4 fermions (3 up, 1 down) with Coulomb and linear forces in 3D

In the 3D continuum (ħ = 1), 4 fermions (3 up, 1 down) have H = Σ pᵢ²/2 + Σ (−1/rᵢⱼ + rᵢⱼ), with 6 pairs. Bound the lowest energy E at zero total momentum.

Final and intermediate bounds are rounded outwards (lower ones down, upper ones up), with their coefficients rounded in the safe direction. Gaps come from the printed numbers.

1. Hall and Post's identity. At zero total momentum Σ pᵢ² = Σ (pᵢ − pⱼ)²/4, so H is 1/2 of a sum over pairs of h = −∇² − 2/r + 2r. Total spin at least 1 makes at least 3·4·2/8 + 1 = 4 of the 6 pairs triplets on average, and those are odd in r. Odd levels lie higher, so that least number is the worst case.

2. A Coulomb envelope. Positive powers of r are convex in 1/r, so they lie above their tangents, and −∇² − g/r ≥ −g²/(2ℓ + 2)² at angular momentum ℓ.
Touching at r = 0.7, h ≥ −∇² + 2.8 − 2.98/r ≥ 2.8 − 2.98²/4 = 0.5799 for even pairs.
Touching at r = 1.4, h ≥ −∇² + 5.6 − 5.92/r ≥ 5.6 − 5.92²/16 = 3.4096 for odd pairs.
So E ≥ 0.5799 + 2·3.4096 ≥ 7.399.

3. Local energies. If φu > 0 and Q = r(h − ε)(φu)/φ ≥ 0, then h ≥ ε at that angular momentum, by Barta's inequality. The polynomial u is the series solution of Q = 0, cut off and rounded down.
Even pairs are lowest at ℓ = 0.
ε = 0.92, φ = exp(−2r): Q = −ru″ − (2 − 4r)u′ + (2 − 4.92r + 2r²)u.
Then u = 1 + r gives Q ≥ 1.08r − 2.92r² + 2r³ ≥ 0, as 2.92² ≤ 4·1.08·2.
ε = 1.05, φ = exp(−2.5r): Q = −ru″ − (2 − 5r)u′ + (3 − 7.3r + 2r²)u.
Then u = 1 + 1.5r + 0.78r² gives Q ≥ 0.02r + 1.19r² − 2.70r³ + 1.56r⁴ ≥ 0, as 2.70² ≤ 4·1.19·1.56.
ε = 1.11, φ = exp(−2.9r): Q = −ru″ − (2 − 5.8r)u′ + (3.8 − 9.52r + 2r²)u.
Then u = 1 + 1.9r + 1.45r² + 0.520r³ gives Q ≥ 0.02r + 0.002r² + 1.02r³ − 2.051r⁴ + 1.04r⁵ ≥ 0, as 2.051² ≤ 4·1.02·1.04.
Odd pairs are lowest at ℓ = 1.
ε = 3.6, φ = r·exp(−2r): Q = −ru″ − (4 − 4r)u′ + (6 − 7.6r + 2r²)u.
Then u = 1 + 1.5r gives Q ≥ 7.4r − 9.4r² + 3r³ ≥ 0, as 9.4² ≤ 4·7.4·3.
ε = 3.71, φ = r·exp(−2.3r): Q = −ru″ − (4 − 4.6r)u′ + (7.2 − 9r + 2r²)u.
Then u = 1 + 1.8r + 1.2r² gives Q ≥ 0.24r + 5.48r² − 7.2r³ + 2.4r⁴ ≥ 0, as 7.2² ≤ 4·5.48·2.4.
ε = 3.84, φ = r·exp(−2.7r): Q = −ru″ − (4 − 5.4r)u′ + (8.8 − 11.13r + 2r²)u.
Then u = 1 + 2.2r + 2.011r² + 0.9405r³ gives Q ≥ 0.0006r² + 5.5300r³ − 6.4458r⁴ + 1.881r⁵ ≥ 0, as 6.4458² ≤ 4·5.5300·1.881.
The first polynomials give E ≥ 0.92 + 2·3.6 = 8.12, and the last E ≥ 1.11 + 2·3.84 = 8.79.

4. A trial state. Fill the unit oscillator's orbitals, labelled by Cartesian quanta: (0,0,0) (1,0,0) (0,1,0) for spin up; (0,0,0) for spin down. The pair distribution follows from the form factors ⟨a|e^(ik·r)|b⟩, quoted without e^(−x/2), where x = k²/2. Each mode contributes the Laguerre polynomial Lₙ(y) on the diagonal, and the squared modulus (m!/n!)y^(n−m)[Lₘ^(n−m)(y)]² between m < n quanta, with y half the square of that component of k. The squared form factors between different orbitals average to x/3 for (0,0,0)(1,0,0), (0,0,0)(0,1,0); x²/15 for (1,0,0)(0,1,0).
Averaged over directions, the square of the diagonal form factors' sum is 16 − 16x/3 + 8x²/15.
Exchange removes the sum of all squared moduli, 3 + 8x²/15 (spin up) and 1 (spin down).
Halving the rest, Σ⟨e^(ik·rᵢⱼ)⟩ = (6 − 8x/3)e^(−x). By Fourier transformation, xʲe^(−x) adds to ⟨rˢ⟩ the Gaussian's value times (−s/2)(1 − s/2)…(j − 1 − s/2).
In Σ⟨1/rᵢⱼ⟩ the powers of x count as 1, 1/2 times √(2/π), which gives (6 − 4/3)·√(2/π) ≥ 3.7234.
In Σ⟨rᵢⱼ⟩ the powers of x count as 1, −1/2 times 2√(2/π), which gives (6 + 4/3)·2√(2/π) ≤ 11.703.
No particle can lose a quantum, so the centre of mass is in its ground state, and the relative motion has the oscillator energy 2 + 9/2 = 13/2, half of it kinetic.

5. The upper bound. Stretching that state by t gives ⟨H⟩ ≤ 13/(4t²) − 3.7234/t + 11.703t. At t = 0.69, E ≤ 9.506.

Result: 8.79 ≤ E ≤ 9.506. Relative to the trial state's kinetic energy, (13/4)/0.69² ≈ 6.83, the gaps are 30.8% (Coulomb envelope), 20.3% (first polynomial) and 10.5% (last polynomial). The pair's numerical solution, which guided each ε, would give 9.053 (uncertified).

Second case. 4 fermions (3 up, 1 down) have H = Σ pᵢ²/2 + Σ (−1/rᵢⱼ + 2rᵢⱼ), with 6 pairs.

1. Hall and Post's identity. At zero total momentum Σ pᵢ² = Σ (pᵢ − pⱼ)²/4, so H is 1/2 of a sum over pairs of h = −∇² − 2/r + 4r. Total spin at least 1 makes at least 3·4·2/8 + 1 = 4 of the 6 pairs triplets on average, and those are odd in r.

2. A Coulomb envelope.
Touching at r = 0.6, h ≥ −∇² + 4.8 − 3.44/r ≥ 4.8 − 3.44²/4 = 1.8416 for even pairs.
Touching at r = 1.1, h ≥ −∇² + 8.8 − 6.84/r ≥ 8.8 − 6.84²/16 = 5.8759 for odd pairs.
So E ≥ 1.8416 + 2·5.8759 ≥ 13.593.

3. Local energies.
Even pairs are lowest at ℓ = 0.
ε = 2.4, φ = exp(−2.4r): Q = −ru″ − (2 − 4.8r)u′ + (2.8 − 8.16r + 4r²)u.
Then u = 1 + 1.4r gives Q ≥ 2.48r − 7.43r² + 5.6r³ ≥ 0, as 7.43² ≤ 4·2.48·5.6.
ε = 2.61, φ = exp(−3r): Q = −ru″ − (2 − 6r)u′ + (4 − 11.61r + 4r²)u.
Then u = 1 + 2r + 1.39r² gives Q ≥ 0.05r + 3.02r² − 8.138r³ + 5.56r⁴ ≥ 0, as 8.138² ≤ 4·3.02·5.56.
ε = 2.72, φ = exp(−3.5r): Q = −ru″ − (2 − 7r)u′ + (5 − 14.97r + 4r²)u.
Then u = 1 + 2.5r + 2.505r² + 1.180r³ gives Q ≥ 0.01r² + 3.1801r³ − 7.6446r⁴ + 4.72r⁵ ≥ 0, as 7.6446² ≤ 4·3.1801·4.72.
Odd pairs are lowest at ℓ = 1.
ε = 6.1, φ = r·exp(−2.2r): Q = −ru″ − (4 − 4.4r)u′ + (6.8 − 10.94r + 4r²)u.
Then u = 1 + 1.7r gives Q ≥ 8.1r − 14.6r² + 6.8r³ ≥ 0, as 14.6² ≤ 4·8.1·6.8.
ε = 6.4, φ = r·exp(−2.8r): Q = −ru″ − (4 − 5.6r)u′ + (9.2 − 14.24r + 4r²)u.
Then u = 1 + 2.3r + 1.98r² gives Q ≥ 11.64r² − 19.00r³ + 7.92r⁴ ≥ 0, as 19.00² ≤ 4·11.64·7.92.
ε = 6.56, φ = r·exp(−3.3r): Q = −ru″ − (4 − 6.6r)u′ + (11.2 − 17.45r + 4r²)u.
Then u = 1 + 2.8r + 3.239r² + 1.898r³ gives Q ≥ 0.0076r² + 13.517r³ − 20.165r⁴ + 7.592r⁵ ≥ 0, as 20.165² ≤ 4·13.517·7.592.
The first polynomials give E ≥ 2.4 + 2·6.1 = 14.6, and the last E ≥ 2.72 + 2·6.56 = 15.84.

4. A trial state. As in the last case.

5. The upper bound. Stretching that state by t gives ⟨H⟩ ≤ 13/(4t²) − 3.7234/t + 23.406t. At t = 0.57, E ≤ 16.813.

Result: 15.84 ≤ E ≤ 16.813. Relative to the trial state's kinetic energy, (13/4)/0.57² ≈ 10.0, the gaps are 32.2% (Coulomb envelope), 22.1% (first polynomial) and 9.7% (last polynomial). The pair's numerical solution would give 16.304 (uncertified).